A one-dimensional mixture of three Bose gases with contact repulsion

Spinless particles fill an infinite line, with ħ = 1, total density 1 and pair potentials λc δ(x − x′). We bound the ground-state energy per particle, E, at λ = 0.02, 0.1, 0.5 and 2.

Species | Density | Mass | c with A | c with B | c with C
A (boson) | 0.3 | 1 | 6 | 1 | 0
B (boson) | 0.4 | 1 | 1 | 2 | 2
C (boson) | 0.3 | 4 | 0 | 2 | 3

Bounds on E and e(γ) are rounded outwards (lower ones down, upper ones up). Gaps come from the printed numbers.

A Lieb–Liniger gas of density n, inverse mass μ and coupling g has the energy density μn³e(γ)/2, with γ = g/(μn). Here e rises from γ at weak coupling to π²/3, and is enclosed from its integral equation, at the unrounded γ. The lowest state of any symmetry is bosonic, so this is a lower bound for any set of species that share μ and g. Split H into such pieces, where the μ's of those that hold a species add to at most its 1/mass, and the g's of those that hold a pair to at most its λc. The pieces' energies add to a lower bound.

λ | Piece | n | μ | g | γ | e(γ) ≥ | Energy
0.02 | AB | 0.7 | 0.35 | 0.02 | 0.0816 | 0.07216 | 0.004331
0.02 | BC | 0.7 | 0.15 | 0.02 | 0.190 | 0.1575 | 0.004052
0.02 | A | 0.3 | 0.65 | 0.1 | 0.513 | 0.3738 | 0.003280
0.02 | C | 0.3 | 0.1 | 0.04 | 1.33 | 0.7923 | 0.001070
So E ≥ 0.01273. Unused coupling: BC 0.02.
0.1 | AB | 0.7 | 0.37 | 0.1 | 0.386 | 0.2938 | 0.01864
0.1 | BC | 0.7 | 0.17 | 0.1 | 0.840 | 0.5583 | 0.01628
0.1 | A | 0.3 | 0.63 | 0.5 | 2.65 | 1.254 | 0.01067
0.1 | C | 0.3 | 0.08 | 0.2 | 8.33 | 2.177 | 0.00235
So E ≥ 0.0479. Unused coupling: BC 0.1.
0.5 | AB | 0.7 | 0.61 | 0.5 | 1.17 | 0.7201 | 0.0753
0.5 | BC | 0.7 | 0.25 | 0.497 | 2.84 | 1.309 | 0.0561
0.5 | A | 0.3 | 0.39 | 2.5 | 21.4 | 2.755 | 0.0145
0.5 | B | 0.4 | 0.14 | 0.003 | 0.0536 | 0.04849 | 0.0002
So E ≥ 0.146. Unused coupling: BC 0.503, CC 1.003.
2 | AB | 0.7 | 0.75 | 2 | 3.81 | 1.544 | 0.1986
2 | BC | 0.7 | 0.25 | 2 | 11.4 | 2.402 | 0.1030
2 | A | 0.3 | 0.25 | 10 | 133 | 3.193 | 0.0108
So E ≥ 0.312. Unused coupling: BC 2, CC 4.

From above, a group of species shares one Lieb–Liniger wavefunction, with μ averaged over its particles and g over its pairs. Groups that overlap are independent, and add the mean field λc n n′ for each two of their species. Separate domains divide the line; n is then the density inside one, and its energy is weighted by its share.

λ | Group | Domain (share) | n | μ | g | γ | e(γ) ≤ | Energy
0.02 | A | 1 (1) | 0.3 | 1 | 0.12 | 0.400 | 0.3030 | 0.004091
0.02 | BC | 1 (1) | 0.7 | 19/28 | 107/2450 | 0.0919 | 0.08067 | 0.009388
Mean field adds 0.002400, so E ≤ 0.01588.
0.1 | A | 1 (1) | 0.3 | 1 | 0.6 | 2.00 | 1.051 | 0.01419
0.1 | BC | 1 (1) | 0.7 | 19/28 | 107/490 | 0.460 | 0.3411 | 0.03970
Mean field adds 0.01200, so E ≤ 0.0659.
0.5 | A | 1 (0.55) | 6/11 | 1 | 3 | 5.50 | 1.848 | 0.0825
0.5 | C | 1 (0.55) | 6/11 | 0.25 | 1.5 | 11.0 | 2.378 | 0.0265
0.5 | B | 2 (0.45) | 8/9 | 1 | 1 | 1.13 | 0.6990 | 0.1105
So E ≤ 0.220.
2 | A | 1 (0.5) | 0.6 | 1 | 12 | 20.0 | 2.725 | 0.1472
2 | C | 1 (0.5) | 0.6 | 0.25 | 6 | 40.0 | 2.985 | 0.0403
2 | B | 2 (0.5) | 0.8 | 1 | 4 | 5.00 | 1.769 | 0.2264
So E ≤ 0.414.

Method | λ = 0.02 | λ = 0.1 | λ = 0.5 | λ = 2
E ≥, pieces of one species (0.02 s per λ) | 0.00869 | 0.0312 | 0.079 | 0.124
E ≥, pieces of up to two species (0.04 s) | 0.01273 | 0.0479 | 0.146 | 0.312
E ≥, pieces of up to three species (0.04 s) | 0.01273 | 0.0479 | 0.146 | 0.312
E ≤, all independent | 0.01590 | 0.0673 | 0.260 | 0.845
E ≤, one group | 0.01685 | 0.0748 | 0.284 | 0.671
E ≤, all apart | 0.02846 | 0.1174 | 0.380 | 0.741
E ≤, best grouping | 0.01588 | 0.0659 | 0.220 | 0.414
best gap/upper bound | 20% | 27% | 34% | 25%